A moment hierarchy for spins 3/2 on a polyhedron of 10 triangles, 3 quadrilaterals and 3 hexagons

All 16 sites have spin s = 3/2. H = Σ J Sᵢ·Sⱼ over 30 bonds:
J = 1 on the path 1–2–…–16, 1–6, 1–13, 2–5, 3–10, 4–7, 8–14, 8–15, 9–11, 9–15, 10–12, 11–15, 11–16, 12–16, 13–16, 14–16
It has 4.3×10⁹ states and 6 site symmetries. Enclose its ground-state energy E₀.

Bounds are rounded outwards (lower ones down, upper ones up). Gaps and percentages come from the printed bounds.

Luttinger–Tisza. As a matrix, J + diag(μ) ⪰ 0 for μ = 2.98 on {1,3,7}, 2.99 on {2,4,6}, 3 on {5}, 2.78 on {8,10,13}, 2.55 on {9,12,14} and 1.58 on {11,15,16}. Then H + ½Σ μSᵢ² is a sum of squares, and E₀ ≥ −½Σ μ s(s+1) = −½(3×2.98×3.75 + 3×2.99×3.75 + 3×3.75 + 3×2.78×3.75 + 3×2.55×3.75 + 3×1.58×3.75) ≥ −78.075. With s² instead, unentangled states have ⟨H⟩ ≥ −46.845.

Or split H into solvable pieces and their symmetry images, and add up the minima. S(A) sums the spins on the sites A:
  0.5 S₁·S(2,6,13) ≥ −0.5×(3/2)×(9/2 + 1) = −4.125; likewise S₃·S(2,4,10) and S₇·S(4,6,8)
  0.5 S₂·S(1,3,5) ≥ −0.5×(3/2)×(9/2 + 1) = −4.125; likewise S₄·S(3,5,7) and S₆·S(1,5,7)
  0.5 S₅·S(2,4,6) ≥ −0.5×(3/2)×(9/2 + 1) = −4.125
  0.5 S₈·S(7,9,14) ≥ −0.5×(3/2)×(9/2 + 1) = −4.125; likewise S₁₀·S(3,9,12) and S₁₃·S(1,12,14)
  0.25 S(8,9,15)² ≥ 0.25×(1/2)×(3/2) = 0.1875; likewise S(8,14,15)², S(9,10,11)², S(10,11,12)², S(12,13,16)² and S(13,14,16)²
  0.25 S(9,11,15)² ≥ 0.25×(1/2)×(3/2) = 0.1875; likewise S(11,12,16)² and S(14,15,16)²
  0.25 S(11,15,16)² ≥ 0.25×(1/2)×(3/2) = 0.1875
Pairs in several pieces get their full J: 2×0.5 = 1 on 1–2, 1–13, 2–5, 8–9, 8–15, 9–11, 11–15 (and pairs equivalent by symmetry). Subtract the squares' s(s+1) terms, 7.5×3.75 = 28.125. So E₀ ≥ −3×4.125 − 3×4.125 − 4.125 − 3×4.125 + 6×0.1875 + 3×0.1875 + 0.1875 − 28.125 = −67.5. Luttinger–Tisza's optimum would make 0.5 S₅·S(2,4,6) ≈ −5.6, below its minimum.

Matrix-product states of spin 0 keeping 10, 30, 100 and 300 multiplets (12 s) certify E₀ ≤ −55.412, −56.344, −56.435 and −56.436. From below, minimize ⟨H⟩ over moments that obey ⟨O†O⟩ ≥ 0 for O in a growing span of operators, and two commutator conditions that any ground state meets. Quadratics are Sᵢ·Sⱼ, Sᵢ×Sⱼ and the symmetric traceless tensors SᵢᵃSⱼᵇ (also with i = j). Gaps are relative to the best trial energy, −56.436:
  the identity and the 16 spins, which is Luttinger–Tisza with the best μ (30 moments, <0.1 s): E₀ ≥ −77.953, gap 38%
  + quadratics on the 30 bonds (332 moments, 0.1 s): E₀ ≥ −58.202, gap 3.1%
  + quadratics on 69 pairs within distance 2 (1007 moments, 0.9 s): E₀ ≥ −57.708, gap 2.3%
  + quadratics on all 120 pairs (1370 moments, 3 s): E₀ ≥ −57.499, gap 1.9%
  + ⟨[H, Sᵢ·Sⱼ×Sₖ]⟩ = 0 (1370 moments, 3 s): E₀ ≥ −57.460, gap 1.8%
  + ⟨[O†, [H, O]]⟩ ≥ 0 (1370 moments, 10 s): E₀ ≥ −57.300, gap 1.5%
So −3.5813 ≤ E₀/16 ≤ −3.5272. Entanglement gains at least −46.845 + 56.436 = 9.591, and the enclosure's width, 0.864, is 9.0% of that.

The quadratics gain 20.454 in reaching −57.499. That bound falls to −59.328 (9% of the gain lost) without Sᵢ·Sⱼ, falls to −68.882 (56% of the gain lost) without Sᵢ×Sⱼ and falls to −57.514 (under 1% of the gain lost) without the tensors.

Uncertified mean ⟨Sᵢ·Sⱼ⟩ in the last relaxation (trial state in brackets), for 39 of the 120 pairs:
  distance 1: −2.64 (−2.63) on 6 pairs like 1–2, −2.56 (−2.57) on 3 pairs like 1–13, −2.68 (−2.67) on 3 pairs like 2–5, −2.31 (−2.36) on 6 pairs like 8–9, −0.23 (0.08) on 3 pairs like 8–15, −1.20 (−1.23) on 6 pairs like 9–11, −1.34 (−1.22) on 3 pairs like 11–15
  distance 2: 1.98 (2.00) on 3 pairs like 1–3
  distance 3: −2.02 (−2.04) on 3 pairs like 1–4
  distance 4: 1.79 (1.80) on 3 pairs like 1–9
The pieces' gap of 20% arises as the trial state's unrounded correlations give 0.5 S₁·S(2,6,13) ≈ −3.91 against −4.125, 0.5 S₂·S(1,3,5) ≈ −3.96 against −4.125, 0.5 S₅·S(2,4,6) ≈ −4.01 against −4.125, 0.5 S₈·S(7,9,14) ≈ −3.65 against −4.125, 0.25 S(8,9,15)² ≈ 1.06 against 0.1875, 0.25 S(9,11,15)² ≈ 0.98 against 0.1875 and 0.25 S(11,15,16)² ≈ 0.99 against 0.1875.

With ⟨H⟩ at most the trial energy, quadratics and commutators certify that in any ground state ⟨Sᵢ·Sⱼ⟩, averaged over the 3 pairs like 8–15, is in [−1.22, 0.68], which leaves its sign open. Likewise S(S+1) ≤ 5, so the total spin is at most 1.